A lower bound from overlapping impurity models for a 12-site piece of the triangular lattice in the Hubbard model

The sites, with one orbital each, lie on a triangular grid:

   1   2
 3   4       5   6
       7   8   9
    10  11  12

The 19 nearest-neighbour bonds are 1–2, 3–4, 5–6, 7–8–9, 10–11–12, 1–3, 1–4, 2–4, 4–7, 5–8, 5–9, 6–9, 7–10, 7–11, 8–11, 8–12 and 9–12. The Hamiltonian is H = −t Σ hᵢⱼ + U Σ nᵢ↑nᵢ↓, where hᵢⱼ = Σσ (c†ᵢσ cⱼσ + h.c.) hops along a bond. Here t = −1 and U = 2, so energies are in units of |t|.

We bound E₀, the lowest energy of this finite lattice model with 13 electrons, by writing H as small impurity models plus free electrons.

Bounds are rounded outwards (lower ones down, upper ones up). Gaps and their percentages come from the printed numbers.

The one-electron levels are −2.178, −1.883, −1.576, −1.301, −1, −0.646, −0.203, 0, 0.584, 1.955, 2.675 and 3.572, so 13 free electrons leave an open shell, with one in the orbital at −0.203. The best determinant found gives −10.333 and a Lanczos vector of spin 1/2 over 731,808 determinants gives E₀ ≤ −10.931. The difference, 0.598, serves as the correlation energy.

Let P be the spin-summed density matrix of free electrons at a temperature τ. For τ = 1, the best of seven tried for single sites, the chemical potential is 0.06 and the occupations, each rounded from its full value, are 1.81, 1.75, 1.67, 1.59, 1.48, 1.34, 1.13, 1.03, 0.74, 0.26, 0.14 and 0.06. In P, site i is tied to just one other orbital, its bath fᵢ ∝ Σ Pᵢⱼcⱼ over j ≠ i. Since 2n↑n↓ = (n − 1)² + (n − 1), we take from H, for each site, the two-orbital piece (nᵢ − 1)² − vΣσ(c†ᵢσfᵢσ + h.c.) + a(nᵢ − 1) + b(Σσ f†ᵢσfᵢσ − 1), with fᵢ normalized. What remains has no interaction, and the lowest energies of all the parts add up to a lower bound, although the fᵢ overlap. A piece's lowest energy is taken over all electron numbers. Below, fᵢ is row i of 100P, rounded and without its smallest entries, for the first of the equivalent sites; v, a and b are tuned; and the slack is the piece's mean in the symmetry-averaged trial state less its bound.

sites | fᵢ ∝ | v | a | b | energy ≥ | slack
1 | −37c₂ − 37c₃ − 36c₄ + 3c₇ + 2c₁₀ | 0.53 | 0.08 | 0.54 | −0.7122 | 0.089
2, 3 | −37c₁ − 35c₄ + 3c₃ + 2c₁₀ + 2c₁₁ | 0.37 | 0.26 | 0.27 | −0.3932 | 0.177
4 | −36c₁ − 35c₂ − 35c₃ − 33c₇ + 3c₁₂ + 2c₁₁ | 0.55 | 0.12 | 0.56 | −0.7461 | 0.125
5 | −38c₆ − 35c₉ − 31c₈ + 6c₁₁ + 6c₁₂ + 3c₁₀ | 0.47 | 0.06 | 0.44 | −0.5896 | 0.109
6 | −38c₅ − 36c₉ + 5c₁₁ + 5c₁₂ + 3c₇ + 3c₈ | 0.47 | 0.19 | 0.41 | −0.5730 | 0.090
7 | −36c₁₀ − 34c₁₁ − 33c₄ − 30c₈ + 5c₉ + 5c₁₂ + 3c₁ + 3c₆ | 0.57 | 0.26 | 0.54 | −0.7584 | 0.100
8 | −33c₁₂ − 31c₅ − 31c₁₁ − 30c₇ − 30c₉ + 3c₆ + 3c₁₀ | 0.6 | 0.18 | 0.62 | −0.8373 | 0.130
9 | −36c₆ − 35c₅ − 33c₁₂ − 30c₈ + 5c₇ + 5c₁₀ + 4c₁₁ | 0.54 | −0.1 | 0.46 | −0.7452 | 0.105
10 | −36c₇ − 36c₁₁ + 5c₉ + 5c₁₂ + 3c₅ + 3c₈ + 2c₁ + 2c₂ + 2c₃ | 0.44 | 0.25 | 0.36 | −0.5142 | 0.095
11 | −36c₁₀ − 34c₇ − 33c₁₂ − 31c₈ + 6c₅ + 5c₆ + 4c₉ + 2c₂ + 2c₃ + 2c₄ | 0.52 | 0.06 | 0.53 | −0.6954 | 0.084
12 | −33c₈ − 33c₉ − 33c₁₁ + 6c₅ + 5c₆ + 5c₇ + 5c₁₀ + 3c₄ | 0.49 | 0.27 | 0.42 | −0.6041 | 0.103

The 12 pieces add up to at least −7.5619. H's one-body matrix less theirs has eigenvalues e = −1.8122, −1.4377, −1.2359, −0.9369, −0.6498, −0.4315, −0.3108, −0.3063, −0.3044, −0.3029, 0.0054 and 0.4129, and the remainder is Σ e(n − 1) over those orbitals, plus (U/2)(13 − 12) = 1. With 13 electrons Σ e(n − 1) is at least −6.009, so E₀ ≥ 1 − 6.009 − 7.5619 = −12.5709. The 12 pieces' slacks add up to 1.384, which is 84% of the 1.6399 between this and the upper bound.

With P unrounded, τ sets how far the baths reach. A piece can also be a bond with its baths (orthogonalized to it and each other), any one-body terms and tuned shares of U. Each bound is found and verified in about 0.3 s for sites and 2.0 s for bonds, and gaps are shares of the correlation energy.

τ | neighbours' share of Σ Pᵢⱼ², i ≠ j | E₀ ≥ from 12 sites | gap | E₀ ≥ from 19 bonds | gap
0.1 | 81% | −12.672 | 291% | −11.570 | 107%
0.2 | 85% | −12.579 | 276% | −11.565 | 106%
0.3 | 88% | −12.534 | 268% | −11.571 | 107%
0.5 | 93% | −12.561 | 273% | −11.585 | 109%
0.7 | 96% | −12.545 | 270% | −11.599 | 112%
1 | 98% | −12.519 | 266% | −11.623 | 116%
2 | 99.9% | −12.569 | 274% | −11.675 | 124%

Without baths, the bounds and gaps are −15.176 (710%) for sites, −14.401 (580%) for bonds and −12.986 (344%) for triples. At best, −11.565 ≤ E₀ ≤ −10.931. At other U, the best of those temperatures give:

U | best determinant | E₀ ≤ | τ | E₀ ≥ from sites | gap | τ | E₀ ≥ from bonds | gap
0.5 | −15.5459 | −15.5830 | 0.1 | −15.8966 | 845% | 0.1 | −15.6534 | 190%
1 | −13.732 | −13.883 | 0.1 | −14.627 | 493% | 0.1 | −14.152 | 178%
4 | −4.611 | −6.051 | 1 | −8.805 | 191% | 1 | −7.351 | 90%
8 | 2.415 | 0.803 | 2 | −3.134 | 244% | 2 | −1.092 | 118%